Free energy of a mixed-spin Heisenberg cluster of six sites

Quantum spins a, d of size 3/2 and b, c, e, f of size 1 have H = ΣJ S·S′ = a·b + a·c + a·e + b·d + c·d + d·f − (a·d + b·c). With ħ and Boltzmann's constant 1, bound F = −T ln Z at T = 3.

Bounds are rounded outwards (lower ones down, upper ones up), and the gaps between them come from the printed numbers.

There are 4² × 3⁴ = 1296 states. With X = S(S + 1) = 15/4 and 2, the means mₙ of Hⁿ over them are m₁ = 0, m₂ = ΣJ²XX′/3 = (6×2×(15/4) + (15/4)² + 2²)/3 = 1009/48 and, with four triangles, abc, abd, acd and bcd, m₃ = (2/3)ΣΠ(JX) − ΣJ³XX′/6 = (2/3)(−2×15 − 2×225/8) − (431/16)/6 = −5951/96. Exact integer traces give the next ones as 338181/256, −22396265/2304, 1727208989/12288.

Adding angular momenta, a·(b + c + e) ≥ −6, −a·d ≥ −9/4, −b·c ≥ −1 and d·(b + c + f) ≥ −6, so H ≥ −61/4. Likewise a·(b + c + e) ≤ 9/2, −a·d ≤ 15/4, −b·c ≤ 2 and d·(b + c + f) ≤ 9/2, so H ≤ 59/4.

Z/1296 is the mean over the spectrum of φ(x) = exp(−(1/3)x), whose derivatives alternate in sign. A Gauss, Radau or Lobatto rule replaces the spectrum by a few weighted nodes with the same first K moments. It fixes none, one or both of those two ends as nodes, and the others are the roots of an orthogonal polynomial. By Hermite's remainder it overestimates Z if it has a node at −61/4, and otherwise underestimates it.
K = 2: Radau gives 0.08290 φ(−61/4) + 0.9171 φ(1009/732) ≈ 13.37 + 0.58, so F ≥ −29.408.
   Radau gives 0.9119 φ(−1.425) + 0.08811 φ(59/4) ≈ 1.466 + 0.001, so F ≤ −22.650.
K = 3: Lobatto gives 0.05321 φ(−61/4) + 0.9073 φ(0.2525) + 0.03948 φ(59/4) ≈ 8.583 + 0.834 + 0.0003, so F ≥ −28.229.
   Gauss, from the roots of 48432x² + 142824x − 1018081, gives 0.346922 φ(−6.29059) + 0.6531 φ(3.342) ≈ 2.8242 + 0.2144, so F ≤ −24.835.
K = 4: Radau, from the roots of 3226928x² − 270552x − 54342673, gives 0.019265 φ(−61/4) + 0.45958 φ(−4.062) + 0.52115 φ(4.146) ≈ 3.108 + 1.780 + 0.131, so F ≥ −26.341.
   Radau, from the roots of x² + 4.984508x − 18.11989, gives 0.260633 φ(−7.42492) + 0.7287 φ(2.440) + 0.01063 φ(59/4) ≈ 3.0967 + 0.3231 + 0.0001, so F ≤ −25.189.
K = 5: Lobatto, from the roots of x² + 1.6792x − 17.285, gives 0.014374 φ(−61/4) + 0.3754 φ(−5.081) + 0.6057 φ(3.402) + 0.004484 φ(59/4) ≈ 2.319 + 2.042 + 0.195 + 3×10⁻⁵, so F ≥ −26.051.
   Gauss, from the roots of x³ + 6.494x² − 43.69x − 74.52, gives 0.10428 φ(−10.092) + 0.5336 φ(−1.460) + 0.3621 φ(5.058) ≈ 3.014 + 0.868 + 0.067, so F ≤ −25.621.
K = 6: Radau, from the roots of x³ + 2.4639x² − 43.355x − 6.6503, gives 0.007265 φ(−61/4) + 0.1728 φ(−7.867) + 0.5405 φ(−0.1522) + 0.2794 φ(5.556) ≈ 1.172 + 2.379 + 0.569 + 0.044, so F ≥ −25.781.
   Radau, from the roots of x³ + 8.6433x² − 32.979x − 113.46, gives 0.080343 φ(−10.731) + 0.4763 φ(−2.371) + 0.4420 φ(4.459) + 0.001389 φ(59/4) ≈ 2.874 + 1.050 + 0.100 + 1×10⁻⁵, so F ≤ −25.677.

Twenty traces took 0.6 s. Gaps are relative to −T ln 1296 − F, which is 4.23 at the last row's midpoint, and K = 11 is skipped.
K | F ≥ | F ≤ | gap
6 | −25.781 | −25.677 | 2.5%
7 | −25.754 | −25.725 | 0.69%
8 | −25.7359 | −25.7303 | 0.13%
9 | −25.7346 | −25.7333 | 0.031%
10 | −25.73379 | −25.73358 | 0.0050%
12 | −25.7337167 | −25.7337117 | 0.00012%
13 | −25.73371546 | −25.73371473 | 1.7×10⁻⁵%
For the lower bound at K = 6, the bond-by-bond floor −73/4 gives −25.835, and the floor −14.83 from a certified diagonalization gives −25.774.

The susceptibility has χT = tr M²e^(−H/T)/Z, with M = ΣSᶻ. The same rules bound that trace, on the spectrum weighted by M², and it is divided by the opposite bound on Z. The mean of M² over all states is ΣX/3 = 31/6, that of M²H is (2/9)ΣJXX′ = 431/72, and higher powers of H give 25741/288, 41935/1152, 1969397/512, −632755667/55296. With K = 12:
T | F ≥ | F ≤ | χT ≥ | χT ≤
12 | −86.951 | −86.950 | 4.605 | 4.606
6 | −45.014 | −45.013 | 3.953 | 3.954
3 | −25.734 | −25.733 | 2.729 | 2.730
3/2 | −18.314 | −18.310 | 1.516 | 1.523
3/4 | −16.00 | −15.88 | 0.75 | 1.14